Weighted clusters for the spin-1/2 XXZ model on a modulated square-octagon lattice, J = (1, 0.3, 0.6), Δ = 2

Spins 1/2 sit on an infinite square-octagon lattice with a periodic pattern of couplings. Its 2D cell has eight sites (A1 to A4, B1 to B4), and B2(0,1) is B2 shifted by (0,1) cells. Each cell's twelve bonds form three symmetry classes:
class 1, J₁ = 1: A1–A2, A1–A4, A2–A3, A3–A4 (making squares)
class 2, J₂ = 0.3: B1–B2, B1–B3, B2–B4, B3–B4 (making squares)
class 3, J₃ = 0.6: A1–B1, A2–B2(0,1), A3–B4(1,1), A4–B3(1,0) (making dimers)
H = Σ J (SˣᵢSˣⱼ + SʸᵢSʸⱼ + Δ SᶻᵢSᶻⱼ) counts each bond once, with Δ = 2 and ħ = 1. Bound the ground-state energy per site, e.

Bounds are rounded outwards (lower ones down, upper ones up). Unless stated otherwise, gaps and percentages come from the printed numbers.

Let t₁, t₂, t₃ be the means of ⟨SˣSˣ + SʸSʸ⟩ over each class and z₁, z₂, z₃ those of ⟨SᶻSᶻ⟩ over each class. Then e = 0.5 t₁ + 0.15 t₂ + 0.3 t₃ + z₁ + 0.3 z₂ + 0.6 z₃. One bond splits by its total Sᶻ, with levels −1, 0, 0.5 in class 1; −0.3, 0, 0.15 in class 2; −0.6, 0, 0.3 in class 3. Term by term, e ≥ −(1/2) × 1 − (1/2) × 0.3 − (1/2) × 0.6 = −0.9500.

Any state bounds e from above. These repeat a unit along the given cell vectors, perhaps with commuting or disjoint gates on top, so that interval arithmetic can evaluate them on the infinite lattice.
optimized unit | repeated by | e ≤
eight unentangled spins | (1,0) (0,1) | −0.475 + 10⁻⁶
eight spins with 12 commuting gates exp(−iθSᶻSᶻ), one a bond, in local axes | (1,0) (0,1) | −0.5319
one 16-site cluster | (1,0) (0,2) | −0.5326
one 16-site cluster joined by two 4-site gates | (1,1) (1,−1) | −0.5373

For Anderson's cluster bound, spread one cell's total couplings, 4 for t₁, 1.2 for t₂, 2.4 for t₃, 8 for z₁, 2.4 for z₂ and 4.8 for z₃, over the matching terms in a cluster, to make an operator W. Averaged over its symmetry copies, ⟨W⟩ = 8e in the ground state, so e ≥ λ/8 for its lowest eigenvalue λ. The weights can be tuned, and other terms added with weights that cancel over equivalent places, since neither changes that average. These are five of 38 clusters tried with tuned weights, each the best trade-off of bound and simplicity in its size range, except IV, picked as a weaker contrast:
I, A1 with its three neighbours and four further sites: A1, B1, A2, A4, A3, B4(1,1), B2, B3
II, A1 with its three neighbours and six further sites: A1, B1, A2, A4, A3, B2, B3, B4, B2(0,1), B3(1,0)
III, A1 with its three neighbours and eight further sites: A1, B1, A2, A4, A3, B2, B3, B4, B2(0,1), B3(1,0), A2(0,−1), A4(−1,0)
IV, an octagon with four of its eight neighbours: A1, A2, B2(0,1), B4(0,1), A3(−1,0), A4(−1,0), B3, B1, A3, A4, A1(−1,0), A2(−1,0)
V, A1 with its three neighbours and ten further sites: A1, B1, A2, A4, A3, B2, B3, B4, B2(0,1), B3(1,0), A2(0,−1), A4(−1,0), B1(1,0), B1(0,1)

The table has certified lower bounds on e, with the number of free weights in brackets. The gap is from a row's best bound to the best trial state's energy, relative to that energy's magnitude, 0.5373.
cluster | sites | bonds by class | equal weights | tuned weights | added pair terms | added four-site terms | gap | seconds
I | 8 | 4+2+2 | −0.5604 | −0.5558 (4) | −0.5483 (10) | −0.5483 (49) | 2.0% | 0.8
II | 10 | 4+4+3 | −0.5549 | −0.5431 (6) | −0.5400 (16) | not run | 0.50% | 1
III | 12 | 4+4+5 | −0.5625 | −0.5411 (8) | −0.5390 (26) | not run | 0.32% | 3
IV | 12 | 8+2+4 | −0.5670 | −0.5566 (4) | −0.5554 (6) | not run | 3.4% | 1
V | 14 | 4+6+5 | −0.5719 | −0.5404 (10) | −0.5384 (42) | not run | 0.20% | 33
On V, tuned weights close 91% of the gap from −0.5719 and added pair terms 5.8%. The 10 sites of II beat the 12 of IV by 0.0154.

Number the sites of III from 1 to 12. Each row's terms share its weight evenly.
for | terms | equal weight | mean in a ground state of that W | tuned weight
t₁ | 1–3, 1–4 | 2 | −0.183 | 2.74
t₁ | 3–5, 4–5 | 2 | −0.207 | 1.26
t₂ | 2–6, 2–7 | 0.6 | −0.090 | 0.97
t₂ | 6–8, 7–8 | 0.6 | −0.121 | 0.23
t₃ | 1–2 | 0.48 | −0.096 | 1.23
t₃ | 3–9, 4–10 | 0.96 | −0.109 | 0.9
t₃ | 6–11, 7–12 | 0.96 | −0.302 | 0.27
z₁ | 1–3, 1–4 | 4 | −0.208 | 7.8
z₁ | 3–5, 4–5 | 4 | −0.212 | 0.2
z₂ | 2–6, 2–7 | 1.2 | −0.182 | 2.36
z₂ | 6–8, 7–8 | 1.2 | −0.188 | 0.04
z₃ | 1–2 | 0.96 | −0.199 | 4.01
z₃ | 3–9, 4–10 | 1.92 | −0.200 | 0.81
z₃ | 6–11, 7–12 | 1.92 | −0.236 | −0.02
Equal weights let t₃ be −0.302 on 6–11 but −0.096 on the equivalent 1–2. Tuning gives these two terms the weights 0.14 and 1.2, and both means become −0.119 in a mixture of the tuned W's lowest states. For total Sᶻ = 0, 1, 2, 3, 4, W's lowest levels are −4.3280, −4.3293, −4.3247, −4.2877, −3.1800, and no other sector goes below the least of them. With these rounded weights, interval Cholesky factorization proves W ≥ −4.3294, so e ≥ −0.5412. The table's −0.5411 comes from a separate certificate, with the weights tuned to seven decimals.

That optimum still tells apart operators that the lattice makes equivalent. Added terms equalize the sets (a), (b) and (c) in turn, each the best of up to four tried, using five of the 18 further free weights.
set | added terms | mean just before its turn | weight
(a) | Sᶻ₃Sᶻ₇, Sᶻ₄Sᶻ₆ | −0.190 | 0.68
(a) | Sᶻ₁₀Sᶻ₁₁, Sᶻ₉Sᶻ₁₂ | −0.210 | −0.68
(b) | SˣSˣ + SʸSʸ on 1–9, 1–10 | 0.025 | −0.59
(b) | SˣSˣ + SʸSʸ on 2–3, 2–4 | 0.029 | 0.26
(b) | SˣSˣ + SʸSʸ on 5–9, 5–10 | 0.036 | 0.33
(c) | Sᶻ₁Sᶻ₉, Sᶻ₁Sᶻ₁₀ | 0.197 | −0.81
(c) | Sᶻ₂Sᶻ₃, Sᶻ₂Sᶻ₄ | 0.196 | −1.05
(c) | Sᶻ₅Sᶻ₉, Sᶻ₅Sᶻ₁₀ | 0.200 | 1.86
The 14 earlier weights are now 2.8, 1.2, 0.87, 0.33, 1.27, 0.88, 0.25, 6.12, 1.88, 2.32, 0.08, 1.9, 2.2, 0.7. With this rounding, W ≥ −4.3150, so e ≥ −0.5394, a gain of 0.0018. With unrounded weights, the three steps bring 52.6%, 28.9% and 18.5% of the gain. The table's −0.5390 comes from a separate certificate, with all 26 free weights tuned to seven decimals.

The best lower bound is the table's entry for V with added pair terms, whose certificate isn't printed. So −0.5384 ≤ e ≤ −0.5373. Quantum Monte Carlo on 800 sites at temperature 1/40 gives an uncertified −0.5376 ± 0.0001.

Retuning cluster III, without added terms, at other values of Δ gives these bounds, beside some of its uncertified means:
Δ | e ≥ | z₁ | z₂ | z₃
0.5 | −0.3201 | −0.10 | −0.09 | −0.07
1 | −0.3716 | −0.14 | −0.13 | −0.11
1.5 | −0.4463 | −0.19 | −0.19 | −0.17
2.5 | −0.6457 | −0.23 | −0.23 | −0.23
3 | −0.7553 | −0.23 | −0.24 | −0.23
4 | −0.9818 | −0.24 | −0.24 | −0.24
Used as a trial state at another Δ, the original ground state has energy e + (0.5 z₁ + 0.15 z₂ + 0.3 z₃)(Δ − 2), which can't be below that row's bound. Since e ≤ −0.5373, Δ = 2.5 gives 0.5 z₁ + 0.15 z₂ + 0.3 z₃ ≥ (−0.6457 + 0.5373)/0.5 ≥ −0.217 and Δ = 1.5 gives 0.5 z₁ + 0.15 z₂ + 0.3 z₃ ≤ (−0.4463 + 0.5373)/(−0.5) ≤ −0.182.